From density inequalities to an energy bound: Ra⁵⁹⁺

Ra⁵⁹⁺ (copper-like radium) has 29 electrons and a fixed nucleus, with H = Σᵢ(−½∇ᵢ² − 88/rᵢ) + W (continuum, nonrelativistic, atomic units), where W sums 1/rᵢⱼ over 406 pairs. A state with density ρ has kinetic energy T ≥ K∫ρ^(5/3) with K = 2.235 (Lieb–Thirring, with Frank, Hundertmark, Jex and Nam's constant), and ⟨W⟩ ≥ D(ρ) − C∫ρ^(4/3) with C = 1.68 (Lieb–Oxford), where D is the Hartree energy. Use them to bound Ra⁵⁹⁺'s lowest energy E.

Bounds are rounded outwards (lower ones down, upper ones up). Gaps and percentages come from the printed numbers.

The Hartree–Fock determinant [Ar] 3d¹⁰ 4s ²S gives E ≤ −20233. It has T = 20233 against K∫ρ^(5/3) = 14989, and a repulsion 270 below its Hartree energy against the allowance C∫ρ^(4/3) = 583 (ρ spherically averaged). So Lieb–Thirring gives away 5244, or 26% of T, and Lieb–Oxford 313.

Without W, Lieb–Thirring gives E ≥ −1.471 × 88² × 29^(1/3) ≥ −34999, where the exact shells give −88²(2/2 + 8/8 + 18/18 + 1/32) ≥ −23474. To keep W, use D(ρ) ≥ ∫Vρ − D(σ), which drops D(ρ − σ) ≥ 0. Here σ is a sum of Gaussians of charges q and radii a, with the potential V = Σq erf(r/a)/r. Then E ≥ 29μ − D(σ) + ∫min[Kρ^(5/3) − Cρ^(4/3) − (88/r − V + μ)ρ], minimized over ρ at each point. With (q, a) = (0.3, 0.0028), (1.9, 0.013), (7.2, 0.041), (19.6, 0.11) and μ = −220, E ≥ −31218. That is still 7744 below the bare shells.

Instead, apply Lieb–Thirring only to a share ε of T, just to tame the concave term, and keep the rest exact. As f(ρ) = εKρ^(5/3) − Cρ^(4/3) ≥ −C²ρ/(4εK), that costs about εT + 29C²/(4εK) = 20233ε + 9.16/ε, which suggests ε ≈ 0.021. The full bound is best at ε = 0.021, which leaves 29 electrons in h = −0.4895∇² − 88/r + V − C²/(0.084K), a shift of about 15.0. Then (q, a) = (1.3, 0.01), (5.8, 0.041), (16.9, 0.12), (5, 0.18) gives D(σ) ≤ 3338.1 (the unrounded sum of self-energies near 67.4, 327, 950, 55.4 and cross terms near 202, 206, 40.7, 872, 177, 441) and, per electron, the lower bounds 1s² −3546.7, 2s² −719.0, 2p⁶ −698.7, 3s² −274.2, 3p⁶ −264.9, 3d¹⁰ −248.1, 4s −149.2, so E ≥ −17491.6 − 3338.1 ≥ −20830.

A better line under f is a tangent to its convex envelope g, taken at the local value of σ: f(ρ) ≥ g(σ) + g′(σ)(ρ − σ). For ε = 0.028, g = f above ρ = (C/(2εK))³ = 2418, where the determinant has about 8.3 electrons. Now h = −0.486∇² − 88/r + V + g′(σ), with (q, a) = (0.18, 0.0053), (1.3, 0.012), (6.2, 0.044), (21, 0.13). The tables give its terms at a few radii (adding V's parts as rounded), and then its filled levels beside the unscreened ones.

r | σ | V | g′(σ)
0.01 | 87800 | 18 + 99 + 156 + 182 = 455 | 106
0.02 | 20700 | 9 + 64 + 149 + 181 = 403 | 17.1
0.05 | 5070 | 4 + 26 + 111 + 174 = 315 | −7.70
0.1 | 1020 | 2 + 13 + 62 + 152 = 229 | −11.3
0.2 | 161 | 0.9 + 6.5 + 31.0 + 101.9 = 140.3 | −11.3
0.5 | under 0.001 | 0.4 + 2.6 + 12.4 + 42.0 = 57.4 | −11.3
1 | under 0.001 | 0.2 + 1.3 + 6.2 + 21.0 = 28.7 | −11.3

subshell | electrons | −88²/(1.944n²) | determinant's orbital energy | level ≥
1s | 2 | −3984 | −3517 | −3484.1
2s | 2 | −996 | −713 | −712.1
2p | 6 | −996 | −693 | −694.7
3s | 2 | −443 | −266 | −270.7
3p | 6 | −443 | −256 | −262.2
3d | 10 | −443 | −239 | −246.1
4s | 1 | −249 | −135 | −146.4

With D(σ) ≤ 3347.7 (the unrounded sum of self-energies near 2.44, 56.2, 349, 1353 and cross terms near 20.1, 28.4, 32.8, 199, 236, 1070) and ∫[σg′(σ) − g(σ)] ≤ 123.2, E ≥ −17282.6 − 3347.7 − 123.2 ≥ −20754. Other shares, with σ refitted, give:

ε | constant shift: E ≥ | tangent: E ≥ | gain
0.007 | −21413 | −21414 | −1
0.01 | −21082 | −21078 | 4
0.06 | −21392 | −20881 | 511
0.1 | −22275 | −21103 | 1172

Evaluating each step in the determinant splits the gap (uncertified):

step | constant, ε = 0.021 | tangent, ε = 0.028
Lieb–Oxford | 313 | 313
Lieb–Thirring on εT | 110 | 147
replacing f by a line | 168 | 56
D(ρ − σ) | 1 | 1
the rest (orbital relaxation, mesh and rounding) | 5 | 4

The pointwise, constant and tangent bounds miss the determinant by 54%, 3.0% and 2.6% of its energy. In the last, Lieb–Oxford causes 60% of the gap. The bound −20754 closes 84% of the bare shells' gap. Onsager's smearing, which needs no share of T, gives the best bound, E ≥ −20484. The pointwise, constant and tangent bounds took 0.2, 0.5 and 2 seconds, but the constant one started from the σ of Onsager's bound, which took 3.